Temple's inequality for a Morse-like well

(a) A particle on the line has H = −d²/dx² + V with V = (1/5)e^(−4x) − 4e^(−x) (ħ²/2m = 1). E₀ is its lowest energy. Enclose E₀ from the mean and variance of H in simple states, with a proved bound on the next level.
(b) As in (a), with V = (1/5)e^(−4x) − 16e^(−x).

Bounds are rounded outwards (lower ones down, upper ones up). Gaps and percentages come from the rounded numbers as printed.

(a) Put y = e^(−x) > 0, so that y′ = −y and V = y⁴/5 − 4y.

Let E₁ be the bottom of the rest of the spectrum. The Morse potential V₀ = 25y²/16 − 45y/8 has levels eₙ = −(7/4 − n)² for n < 7/4, and a continuum from 0. Since
  V − V₀ + 1/8 = y⁴/5 − 25y²/16 + 13y/8 + 1/8 = y(y − 5/3)²(y/5 + 2/3) + (5/48)(y − 49/45)² + 29/19440 ≥ 0
min–max gives E₁ ≥ −9/16 − 1/8 = −11/16.

If E₁ ≥ ρ, then (H − E₀)(H − ρ) ≥ 0, so a state of mean energy η < ρ and variance σ² gives Temple's bounds η − σ²/(ρ − η) ≤ E₀ ≤ η. Take ρ = −11/16.

For ψ = φ = y^(5/2) e^(−2y), (H + 25/4)ψ = (y⁴/5 − 4y² + 8y)φ. Averaging over the normalized φ², ⟨yⁿ⁺¹⟩/⟨yⁿ⟩ = (n + 5)/4, so ⟨y⟩ = 5/4, ⟨y²⟩ = 15/8, ⟨y³⟩ = 105/32, ⟨y⁴⟩ = 105/16, ⟨y⁵⟩ = 945/64, ⟨y⁶⟩ = 4725/128 and ⟨y⁸⟩ = 155925/512. Then
  (ψ, (H + 25/4)ψ) = ⟨y⁴/5 − 4y² + 8y⟩ = 21/16 − 15/2 + 10 = 61/16
  ‖(H + 25/4)ψ‖² = ⟨y⁸/25 − 8y⁶/5 + 16y⁵/5 + 16y⁴ − 64y³ + 64y²⟩ = 6237/512 − 945/16 + 189/4 + 105 − 210 + 120 = 7869/512
so η = −25/4 + 61/16 = −39/16 and σ² = 7869/512 − (61/16)² = 427/512. Thus E₀ ≥ −39/16 − (427/512)/(−11/16 + 39/16) = −373/128 > −2.915.

So −2.915 ≤ E₀ ≤ −2.437, a gap of 19% of the binding energy. Numerically (uncertified) E₀ ≈ −2.4883. On the same scale the lower bound misses it by 17%, and the upper by 2.1%. Weinstein's η − σ, which is first order in σ, gives only E₀ ≥ −3.351 for this state.

(b) Put y = e^(−x) > 0, so that y′ = −y and V = y⁴/5 − 16y.

The Morse potential V₀ = 4y² − 22y has levels eₙ = −(5 − n)² for n < 5, and a continuum from 0. Since
  V − V₀ + 12/5 = y⁴/5 − 4y² + 6y + 12/5 = y(y − 8/3)²(y/5 + 16/15) + (4/15)(y − 3)² + 2y/135 ≥ 0
min–max gives E₁ ≥ −16 − 12/5 = −92/5.

Take ρ = −92/5.

For ψ = φ = y⁷ e^(−3y), (H + 49)ψ = (y⁴/5 − 9y² + 29y)φ. Averaging over the normalized φ², ⟨yⁿ⁺¹⟩/⟨yⁿ⟩ = (n + 14)/6, so ⟨y⟩ = 7/3, ⟨y²⟩ = 35/6, ⟨y³⟩ = 140/9, ⟨y⁴⟩ = 1190/27, ⟨y⁵⟩ = 1190/9, ⟨y⁶⟩ = 11305/27 and ⟨y⁸⟩ = 395675/81. Then
  (ψ, (H + 49)ψ) = ⟨y⁴/5 − 9y² + 29y⟩ = 238/27 − 105/2 + 203/3 = 1295/54
  ‖(H + 49)ψ‖² = ⟨y⁸/25 − 18y⁶/5 + 58y⁵/5 + 81y⁴ − 522y³ + 841y²⟩ = 15827/81 − 4522/3 + 13804/9 + 3570 − 8120 + 29435/6 = 93583/162
so η = −49 + 1295/54 = −1351/54 and σ² = 93583/162 − (1295/54)² = 7469/2916. Thus E₀ ≥ −1351/54 − (7469/2916)/(−92/5 + 1351/54) > −25.406.

So −25.406 ≤ E₀ ≤ −25.018, a gap of 5.2% of the zero-point energy (7.49). Numerically (uncertified) E₀ ≈ −25.0839. On the same scale the lower bound misses it by 4.3%, and the upper by 0.88%. Weinstein's η − σ, which is first order in σ, gives only E₀ ≥ −26.619 for this state.